The best order of 7 unequal ions on a ring

7 classical particles move on a circle of radius 1: 3 of kind A (charge q = 1), 1 of kind B (charge q = 2), 1 of kind C (charge q = 3), 1 of kind D (charge q = 4) and 1 of kind E (charge q = 9). A pair at chord distance r adds qq′/r. Find the order in the ground state, and enclose its energy E₀.

Bounds, including the cost of other orders, are rounded outwards (lower ones down, upper ones up), and the closest rival's energy down and its slack up. Percentages come from the printed bounds.

Clusters first. Each pair is best off diametrically opposite, which gives AA 3 × 0.5, AB 3 × 1, AC 3 × 1.5, AD 3 × 2, AE 3 × 4.5, BC 1 × 3, BD 1 × 4, BE 1 × 9, CD 1 × 6, CE 1 × 13.5, DE 1 × 18. So E₀ ≥ 82. The sum of a triple's three such pair energies has the minimum (certified as below) AAA 1.7321 (×1), AAB 2.8592 (×3), AAC 3.9541 (×3), AAD 5.0318 (×3), AAE 10.3045 (×3), ABC 6.2280 (×3), ABD 7.8592 (×3), ABE 15.8241 (×3), ACD 10.6111 (×3), ACE 21.2307 (×3), ADE 26.5728 (×3), BCD 14.8925 (×1), BCE 28.5238 (×1), BDE 34.6708 (×1), CDE 42.5034 (×1). Each pair lies in 5 triples, and dividing the total by 5 gives E₀ ≥ 90.74. The 35 clusters of 4, divided by 10, give 97.78. The 21 clusters of 5, divided by 10, give 103.91.

In a fixed cyclic order a pair's angle θ stays between 0 and 2π, and with r = 2 sin(θ/2) its energy has a second derivative of at least (1/8)qq′. Under shifts δ with Σqδ = 0, the pairs' Taylor terms ½ × (1/8)qq′(δ − δ′)² add up to (21/16)Σqδ², as Σq = 21. So trial angles with net torques G (per radian) bound their whole order by E ≥ E_trial − Σ (4/21)G²/q. Take ABDACAE at 0, 37, 92.8, 139.1, 180.5, 223.8, 292.3 degrees. For each later particle, a row gives the distance, the pair energy and the torque on that particle, each calculated from the angles.
A₁ | 0.635, 3.151545, 4.7095 | 1.448, 2.761775, 1.315 | 1.874, 0.533631, 0.0995 | 2, 1.500014, −0.0033 | 1.856, 0.538888, −0.1083 | 1.114, 8.078696, −6.0225
B₂ | 0.936, 8.548291, 8.0725 | 1.555, 1.285851, 0.5197 | 1.899, 3.158895, 0.5208 | 1.996, 1.001763, −0.0298 | 1.584, 11.367126, −4.3848
D₃ | 0.786, 5.087251, 5.9491 | 1.386, 8.660849, 4.5078 | 1.82, 2.197896, 0.5008 | 1.971, 18.263801, −1.5691
A₄ | 0.707, 4.243583, 5.6152 | 1.347, 0.742217, 0.4071 | 1.946, 4.625937, 0.551
C₅ | 0.738, 4.065748, 5.1214 | 1.656, 16.30316, 5.519
A₆ | 1.126, 7.995666, 5.8716
particle | G | slack
A₁ | 0.0101 | 1.9×10⁻⁵
B₂ | 0.0111 | 1.2×10⁻⁵
D₃ | −0.0011 | 5.8×10⁻⁸
A₄ | −0.005 | 4.8×10⁻⁶
C₅ | 0.0001 | 6.3×10⁻¹⁰
A₆ | 0.0196 | 7.3×10⁻⁵
E₇ | −0.0348 | 2.6×10⁻⁵
The rows' pair energies sum to 16.564549 + 25.361926 + 34.209797 + 9.611737 + 20.368908 + 7.995666. The minimum for ABDACAE is therefore in [114.11244, 114.11259].

trial for ABDACAE | lower | upper | gap/E₀
equal spacing | 92 | 117 | 22%
equilibrium rounded to 5° | 113.1 | 114.3 | 1.1%
equilibrium rounded to 1° | 114.088 | 114.116 | 0.025%
equilibrium rounded to 0.1° | 114.11244 | 114.11259 | 0.00013%
Measured from the final upper bound, the cluster bounds leave 28%, 20%, 14% and 8.9%.

The closest rival, AADBCAE, taken at 0, 28.9, 75.3, 130.8, 181, 224.4, 292.9, has the torques −0.006, 0.011, −0.022, 0.028, −0.017, 0.012, −0.007, so it can't go below its energy less its slack, 114.1391 − 0.0002 = 114.1389. Certifying all 60 orders (up to rotation and reflection) at their equilibria, in interval arithmetic, took 0.06 s. The table has the lowest 14 and the highest two.
rank | order | spacings, each to the nearest degree | E, at least
1 | ABDACAE | 37, 56, 46, 41, 43, 68, 68 | 114.11256
2 | AADBCAE | 29, 46, 56, 50, 43, 68, 67 | 114.1391
3 | AADCBAE | 29, 47, 63, 50, 37, 68, 67 | 114.1579
4 | ABCADAE | 37, 50, 41, 46, 49, 69, 67 | 114.1667
5 | AACDBAE | 29, 41, 63, 56, 37, 68, 67 | 114.1751
6 | ABADCAE | 36, 35, 46, 63, 44, 69, 67 | 114.1908
7 | ABEACAD | 36, 79, 68, 43, 41, 46, 46 | 114.2038
8 | AACBDAE | 28, 41, 50, 56, 50, 70, 67 | 114.212
9 | AADACBE | 29, 46, 46, 41, 51, 79, 67 | 114.221
10 | ABCAEAD | 35, 49, 43, 68, 69, 49, 46 | 114.223
11 | AABDCAE | 28, 35, 55, 64, 44, 69, 66 | 114.237
12 | ABDAEAC | 34, 55, 49, 70, 68, 43, 40 | 114.252
13 | AACDABE | 29, 41, 63, 46, 36, 79, 67 | 114.263
14 | AADCABE | 29, 46, 63, 41, 36, 78, 67 | 114.272
59 | AAABCED | 26, 25, 33, 49, 87, 95, 45 | 115.16
60 | AAABDEC | 26, 25, 33, 55, 95, 87, 39 | 115.20
The first equilibrium's energy is at most 114.11257. So 114.11256 ≤ E₀ ≤ 114.11257, and the ground state is ABDACAE. Any inequivalent order costs at least 0.026 more, about 0.023% of E₀.